Order of two Bloch levels at X in a face-centred cubic lattice with space group Fm3̄

A particle in the infinite continuum has H = −∇² + V, with

V = 6 C₁ + 0.5 C₂
C₁ = cos x cos y cos z
C₂ = cos(4x + 2z) + cos(4x − 2z) + cyclic

Lengths are in units of a/2π and energies of (2πħ/a)²/2m, for a cube of side a. Reciprocal vectors G = (h, j, l) have integer entries that are all even or all odd, and |G|² = h² + j² + l².

At Bloch vector k = (1, 0, 0), sector A is even under (x, y, z) → (x, y, −z) and (x, −y, −z), and odd under (−x, y, z). Sector B is even under (−x, y, z), (x, −y, −z) and (x, −y, z). Bound their lowest levels, E_A and E_B, and Δ = E_B − E_A. “+ cyclic” adds the two images, under x → y → z → x, of all the terms before it in its sum.

Bounds are rounded outwards (lower ones down, upper ones up), and each term in a sum's upper bound is rounded up. Percentages and bounds on Δ come from the printed numbers.

Term by term V ≥ −(6×1 + 0.5×6) = −9, and subdividing the cell proves V ≥ v = −4.81.

Sector A has symmetrized waves of kinetic energy 1, 5, 5, …, of which seven are needed.

function | kinetic energy t | mean square
f₁ = sin x | 1 | 1/2
f₂ = sin 2x cos y cos z | 6 | 1/8
f₃ = sin 3x cos 2z | 13 | 1/4
f₄ = sin x cos 4y | 17 | 1/4
f₅ = sin x cos 2y cos 4z | 21 | 1/8
f₆ = sin 3x cos 4y | 25 | 1/4
f₇ = sin 5x cos 2z | 29 | 1/4

C₁f₁ = (1/2) f₂
C₂f₁ = −f₃ − f₄ + 2 f₅ + f₆ + f₇
Vf₁ = 3 f₂ − 0.5 f₃ − 0.5 f₄ + f₅ + 0.5 f₆ + 0.5 f₇

So f₁ has energy θ = 1, and squared couplings (after normalization) w₂ = 3²/4 = 2.25, w₃ = 0.5²/2 = 0.125, w₄ = 0.5²/2 = 0.125, w₅ = 1²/4 = 0.25, w₆ = 0.5²/2 = 0.125 and w₇ = 0.5²/2 = 0.125. W = V − v is nonnegative with mean 4.81 in f₁, so Cauchy–Schwarz gives W ≥ |Wf₁⟩⟨Wf₁|/⟨f₁, Wf₁⟩ (Aronszajn). This rank-one term lifts the lowest level of −∇² + v from −3.81 to at least E, for any E between that and the next level, 0.19, at which Σ w/(t + v − E) ≤ 4.81²/(E + 3.81) − 4.81. At E = −0.23 the left side is 2.25/1.42 + 0.125/8.42 + 0.125/12.42 + 0.25/16.42 + 0.125/20.42 + 0.125/24.42 ≤ 1.585 + 0.015 + 0.011 + 0.016 + 0.007 + 0.006 = 1.640 and the right is at least 1.652, so E_A ≥ −0.23. V averages −0.25 in f₂, so f₁ + u f₂ has energy (1 + 1.5 u + 1.4375 u²)/(1 + 0.25 u²), and u = −0.58 gives E_A ≤ 0.57.

Sector B starts at t = 1, 2, 5, …, of which eight are needed.

function | t | mean square
g₁ = cos x | 1 | 1/2
g₂ = cos y cos z | 2 | 1/4
g₃ = cos 2x cos y cos z | 6 | 1/8
g₄ = cos 3x cos 2z | 13 | 1/4
g₅ = cos x cos 4y | 17 | 1/4
g₆ = cos x cos 2y cos 4z | 21 | 1/8
g₇ = cos 3x cos 4y | 25 | 1/4
g₈ = cos 5x cos 2z | 29 | 1/4

C₁g₁ = (1/2) g₂ + (1/2) g₃
C₂g₁ = g₄ + g₅ + 2 g₆ + g₇ + g₈
Vg₁ = 3 g₂ + 3 g₃ + 0.5 g₄ + 0.5 g₅ + g₆ + 0.5 g₇ + 0.5 g₈

Here θ = 1, and w₂ = 3²/2 = 4.5, w₃ = 3²/4 = 2.25, w₄ = 0.5²/2 = 0.125, w₅ = 0.5²/2 = 0.125, w₆ = 1²/4 = 0.25, w₇ = 0.5²/2 = 0.125 and w₈ = 0.5²/2 = 0.125. Now W has mean 4.81, and E = −3.01 lies between −3.81 and −2.81. The sum is 4.5/0.2 + 2.25/4.2 + 0.125/11.2 + 0.125/15.2 + 0.25/19.2 + 0.125/23.2 + 0.125/27.2 ≤ 22.500 + 0.536 + 0.012 + 0.009 + 0.014 + 0.006 + 0.005 = 23.082, against 4.81²/0.8 − 4.81 ≥ 24.11, so E_B ≥ −3.01. V averages 0 in g₂, so g₁ + u g₂ has energy (1 + 3 u + u²)/(1 + 0.5 u²), and u = −1.1 gives E_B ≤ −0.67.

So far −3.58 ≤ Δ ≤ −0.44, which already puts B lower. Now let P project on a sector's n functions of least kinetic energy, listed above or not. Ritz's upper bound ignores the rest. Schur's lower bound keeps the couplings to them, but lowers V to −4.81 among them. Aronszajn's lowers W = V + 4.81 ≥ 0 to WP(PWP)⁻¹PW, and also bounds the second level, which Temple's inequality needs.

sector | n | Ritz (upper) | Schur | Aronszajn | Temple | (upper − best lower)/splitting | time
A | 1 | 1.00 | −0.44 | −0.23 | no bound | 69% | 5 ms
A | 3 | 1.00 | −0.65 | −0.21 | −0.98 | 68% | 5 ms
A | 8 | 0.444 | 0.395 | 0.398 | 0.209 | 2.6% | 5 ms
A | 20 | 0.4123 | 0.4060 | 0.4061 | 0.3615 | 0.35% | 7 ms
A | 47 | 0.40724 | 0.40693 | 0.40694 | 0.40322 | 0.017% | 12 ms
A | 106 | 0.40696265 | 0.40696220 | 0.40696220 | 0.40695052 | 2.5×10⁻⁵% | 30 ms
B | 1 | 1.00 | −3.85 | −3.01 | no bound | 226% | 4 ms
B | 4 | −0.99 | −1.85 | −1.56 | −2.07 | 32% | 5 ms
B | 9 | −1.338 | −1.370 | −1.369 | −1.491 | 1.8% | 6 ms
B | 20 | −1.351 | −1.366 | −1.366 | −1.443 | 0.85% | 7 ms
B | 44 | −1.36340 | −1.36398 | −1.36396 | −1.36920 | 0.032% | 12 ms
B | 99 | −1.3639205 | −1.3639226 | −1.3639226 | −1.3639617 | 0.00012% | 31 ms

Hence −1.77088525 ≤ Δ ≤ −1.77088270, and B is lower. Among all the levels at this k (uncertified), E_A is band 2 and E_B is band 1.

First-order perturbation theory gives Δ = 0, missing the splitting. Second order gives 1 − 2.25/5 − 0.125/12 − 0.125/16 − 0.25/20 − 0.125/24 − 0.125/28 ≈ 0.510 for A, which is provably too high, by about 5.8% of |Δ|. For B it gives 1 − 4.5/1 − 2.25/5 − 0.125/12 − 0.125/16 − 0.25/20 − 0.125/24 − 0.125/28 ≈ −3.990, which is provably too low, by about 148% of |Δ|.

Against E_A ≈ 0.4070, at n = 8 the Ritz value, 0.4431, is 0.0361 too high and the Schur bound, 0.3957, is 0.0113 too low. The omitted part of the state has mean kinetic energy 20 and mean potential −0.5 (uncertified), where the bound assumes −4.81. Giving every omitted function the least of their kinetic energies, 14, makes the Schur bound 0.3604, which multiplies its error by 4.1. Using the floor −9 instead makes the Schur bound 0.3736, which multiplies its error by 3.0.